14 + 3 unequal charges on the sphere S² with the logarithmic repulsion −ln r

17 classical particles lie on the unit sphere in ℝ³: 14 of kind A with charge q = 1 and 3 of kind B with charge q = 2. A pair at chord distance r has the energy qq′ times −ln r. Enclose the lowest total energy E₀.

Bounds are rounded outwards (lower ones down, upper ones up). Unless stated otherwise, gaps come from the printed bounds.

With t = x·y = 1 − r²/2, two unit charges have f(t) = −½ ln(2 − 2t). The zonal polynomials of S² are P₁ = t, P₂ = (3t² − 1)/2, P₃ = (5t³ − 3t)/2, P₄ = (35t⁴ − 30t² + 3)/8, … By the addition theorem, Σ_ij z_i z_j P_k(t_ij) ≥ 0 for any weights z.

First take z = q. Then any h = Σ c_k P_k ≤ f with c₁, c₂, … ≥ 0 gives E₀ ≥ [400c₀ − 26h(1)]/2, as Σq = 20 and Σq² = 26. That is the Delsarte–Yudin problem for M = 200/13 ≈ 15.385 equal particles. If their low multipoles vanished, a particle's partners would have Σ t^j = M⟨t^j⟩ − 1, with the uniform average ⟨t^j⟩, that is −1, 4.1282, −1, 2.0769, −1, 1.1978, … The best h of degree m touches f at the nodes t of their Gauss or Radau rule, with weights w, and proves 13 Σ w f. The table uses the unrounded t and w.
m | t (w) | f(t) | lower bound
1 | −0.070 (14.38) | −0.3802 | −71.1
2 | −1 (3.54), 0.234 (10.85) | −0.6931, −0.2135 | −61.97
3 | −0.619 (6.94), 0.444 (7.44) | −0.5876, −0.05339 | −58.21
4 | −1 (1.48), −0.381 (6.95), 0.525 (5.95) | −0.6931, −0.5079, 0.02578 | −57.237
5 | −0.830 (3.27), −0.202 (5.93), 0.562 (5.18) | −0.6487, −0.4384, 0.06580 | −56.960

A single h touches f at the same t for all pairs, whatever their charges. Instead give pairs of the kinds a and b their own h_ab = c_ab + Σ G_k[a, b] P_k ≤ f. If the matrices G_k are positive semidefinite, each multipole term T_k = ½ Σ_ij q_i q_j G_k[a_i, a_j] P_k(t_ij) is nonnegative, and E is a constant plus Σ_pairs qq′(f − h_ab) + Σ T_k. A certificate of degree 4, checked in interval arithmetic, is
h_AA = −0.23205 + 0.6511 P₁ + 0.2692 P₂ + 0.1174 P₃ + 0.0382 P₄
h_AB = −0.23895 + 0.626 P₁ + 0.2379 P₂ + 0.088 P₃ + 0.0219 P₄
h_BB = −0.24765 + 0.602 P₁ + 0.2103 P₂ + 0.0664 P₃ + 0.0126 P₄
The G_k pass an exact positivity test, with determinants 8.6×10⁻⁵, 1.6×10⁻⁵, 5.1×10⁻⁵, 1.7×10⁻⁶. The constant is qq′c_ab for each pair, less ½q² Σ_k G_k[a, a] for each particle:
E₀ ≥ 91 × (−0.23205) + 84 × (−0.23895) + 12 × (−0.24765) − 7 × 1.0759 − 6 × 0.8913 = −57.03925.

Semidefinite programs give the best certificates. The middle columns are the dual optimum's nearest shell with at least 0.05 partners, as t (partners), and are uncertified.
degree | A around A | A around B | B around B | lower bound | seconds
1 | −0.036 (13) | −0.094 (14) | −0.154 (2) | −71.1 | 0.07
2 | 0.281 (10.12) | 0.197 (9.75) | 0.105 (2) | −61.88 | 0.1
4 | 0.598 (5.31) | 0.453 (5.85) | 0.299 (1.24) | −57.023 | 0.2
5 | 0.654 (4.24) | 0.468 (5.83) | 0.285 (1.08) | −56.667 | 0.2
7 | 0.654 (4.16) | 0.508 (4.87) | 0.345 (1.06) | −56.5832 | 0.3
12 | 0.658 (3.85) | 0.506 (5.81) | 0.344 (0.36) | −56.5788 | 0.6
20 | 0.658 (3.82) | 0.506 (5.89) | 0.345 (0.3) | −56.5786 | 1.1

The best of 800 numerical descents (point group Cs) has its nearest pairs in these ranges (up to four in a row).
pairs | t (partners) | energy of all such pairs
A around A | 0.71 to 0.59 (3.86), 0.51 (0.14), 0.24 (0.14), 0.16 to −0.16 (4.43) | −24.6422
A around B | 0.55 to 0.43 (5.33), −0.05 (0.67), −0.16 to −0.29 (4), −0.62 (0.67) | −27.4994
B around B | 0.37 (0.67), −0.34 (1.33) | −4.4040
So −56.5786 ≤ E₀ ≤ −56.5456. Relative to the correlation energy (the 20.43 saved over random positions), the gap is 2.0% with a single h of degree 5, and with matrices 71% at degree 1, 26% at 2, 2.3% at 4, 0.59% at 5, 0.18% at 7, 0.16% at 12 and 0.16% at 20.

From unrounded values, the last gap comes from f − h on AA pairs (33%), T₇ (19%), f − h on AB pairs (13%), T₅ (11%) and other terms, each no larger (24% in all). In the degree-20 certificate, the top eigenvectors of G₁, G₂, …, times the charges, weight a B 1.9, 1.68, 1.37, 0.92, 0.33 times as much as an A, against the charge ratio 2.